Is there a gap in a qutrit chain with the moves 012 ↔ 102 and 122 ↔ 212?

Each site of an infinite chain has the states |0⟩, |1⟩, |2⟩, and H = Σhᵢ, where hᵢ acts on 3 consecutive sites as P₁ + P₂ + P₃, with orthogonal projectors on
P₁: 3|012⟩ − |102⟩
P₂: 2|122⟩ − |212⟩
P₃: |202⟩
Bound Δ, the infimum of the positive spectrum over all finite defects and domain walls between zero-energy states.

All bounds are rounded outwards (lower ones down, upper ones up). The percentage width comes from the printed bounds.

The moves conserve the counts N(1) and N(2). Up to period 3, the repeating patterns on which no term acts are 0, 1, 2, 01, 001, 002, 011 and 112.

Upper bounds. H maps a finite defect in such patterns only to other shapes and positions of it, and any positive level among these is at least Δ. A search of hundreds of defects for low levels gave these examples:
- …000 122 000…, …000 212 000… and …000 1022 000… form a closed class, which stays in place. On it 10H = [[17,−4,−3], [−4,2,0], [−3,0,1]]. Here there is 1 zero mode, and the next level is (5 − 3√2)/5 ≤ 0.1515.
- …222 0122 000…, …222 1022 000… and …222 0212 000… form a closed class, which stays in place. On it 10H = [[17,−3,−4], [−3,1,0], [−4,0,12]]. Here the lowest level is (5 − √23)/5 ≤ 0.04084.
- …222 011222 000… belongs to a closed class of 9 shapes, which stays in place. Here the lowest level is at most 0.01830.

On 4 sites, h₁+h₂ splits the strings on which it acts into connected classes:
0012 0102 (and 7 more with this spectrum): [[9,−3], [−3,1]]/10, eigenvalues 0, 1
0122 0212 1022: [[17,−4,−3], [−4,2,0], [−3,0,1]]/10, characteristic polynomial x(25x² − 50x + 7), eigenvalues 0, (5 − 3√2)/5, (5 + 3√2)/5
0202 (and 5 more with this spectrum): 1
1222 2122 2212: [[4,−2,0], [−2,5,−2], [0,−2,1]]/5, eigenvalues 0, 3/5, 7/5

On 5 sites, h₁+h₂+h₃ has these lowest classes:
00122 00212 01022 (and 2 more with this spectrum): [[17,−4,−3], [−4,2,0], [−3,0,1]]/10, characteristic polynomial x(25x² − 50x + 7), eigenvalues 0, (5 − 3√2)/5, (5 + 3√2)/5
01122 01212 10122 10212 11022: [[8,−4,0,0,0], [−4,11,0,−3,0], [0,0,17,−4,−3], [0,−3,−4,3,0], [0,0,−3,0,1]]/10, characteristic polynomial x(625x⁴ − 2500x³ + 3175x² − 1350x + 131), eigenvalues 0, 0.136, 0.583, 1.42, 1.86
01222 02122 02212 10222: [[17,−4,0,−3], [−4,10,−4,0], [0,−4,2,0], [−3,0,0,1]]/10, characteristic polynomial x(x − 1)(25x² − 50x + 3), eigenvalues 0, (5 − √22)/5, 1, (5 + √22)/5
11222 12122 12212 21122 21212: [[4,−2,0,0,0], [−2,5,−2,0,0], [0,−2,5,0,−2], [0,0,0,4,−2], [0,0,−2,−2,2]]/5, characteristic polynomial x(625x⁴ − 2500x³ + 3525x² − 2050x + 404), eigenvalues 0, 0.416, 0.863, 1.14, 1.58
20122 20212 21022: [[17,−4,−3], [−4,12,0], [−3,0,1]]/10, characteristic polynomial (x − 1)(25x² − 50x + 2), eigenvalues (5 − √23)/5, 1, (5 + √23)/5

Lower bounds. Let εₘ be the least nonzero level of m consecutive terms with open ends. Terms more than 2 apart commute, so their products are ≥ 0, and ‖h‖ ≤ 1. Squaring the block and adding its translates, as Knabe did, then gives Δ ≥ (mεₘ − 2²)/(m − 2), which no length below makes positive. More flexibly, a semidefinite program makes Σᵢⱼhᵢhⱼ/(m − |i − j|) − γΣhᵢ/m + Y⊗1 − 1⊗Y ≥ 0 on the block, where Y acts on the excited states of m − 1 terms, within each class of strings that they connect. Over all translates Y cancels and only distant products are missing, so H² ≥ γH and Δ ≥ γ.
m | largest matrix | εₘ ≥ | in the class of | unknowns in Y | γ | seconds
3 | 5 | 0.0408 | 20122 | 20 | fails (≈ −0.16) | 0.06
4 | 9 | 0.0408 | 020122 | 106 | fails (≈ −0.025) | 0.1
5 | 14 | 0.0182 | 2011222 | 485 | 0.00182 | 3
6 | 28 | 0.0182 | 02011222 | 2101 | 0.0115 | 16

What mattered at m = 5. Each version of that inequality is limited by a worst block state (uncertified), whose products at distance 0, 1, … add up to about the best γ, in units of its energy. With Y = 0 it has 11, 27, 49, 8, 5% of its energy on successive terms, whereas Y forces equal shares.
version | % of its energy in the leading parts of h | products by distance | γ
Y = 0 | P₂: 56, P₁: 32, P₃: 12 | 1.000, −0.866, −0.481, 0.031, 0.012 | none
no products beyond distance 2 | P₂: 70, P₁: 24, P₃: 6 | 1.000, −0.582, −0.523 | none
full | P₂: 63, P₁: 32, P₃: 5 | 1.0000, −0.7509, −0.2637, 0.0108, 0.0056 | 0.00182

So 0.0115 ≤ Δ ≤ 0.01830, a width of 37% of the upper bound.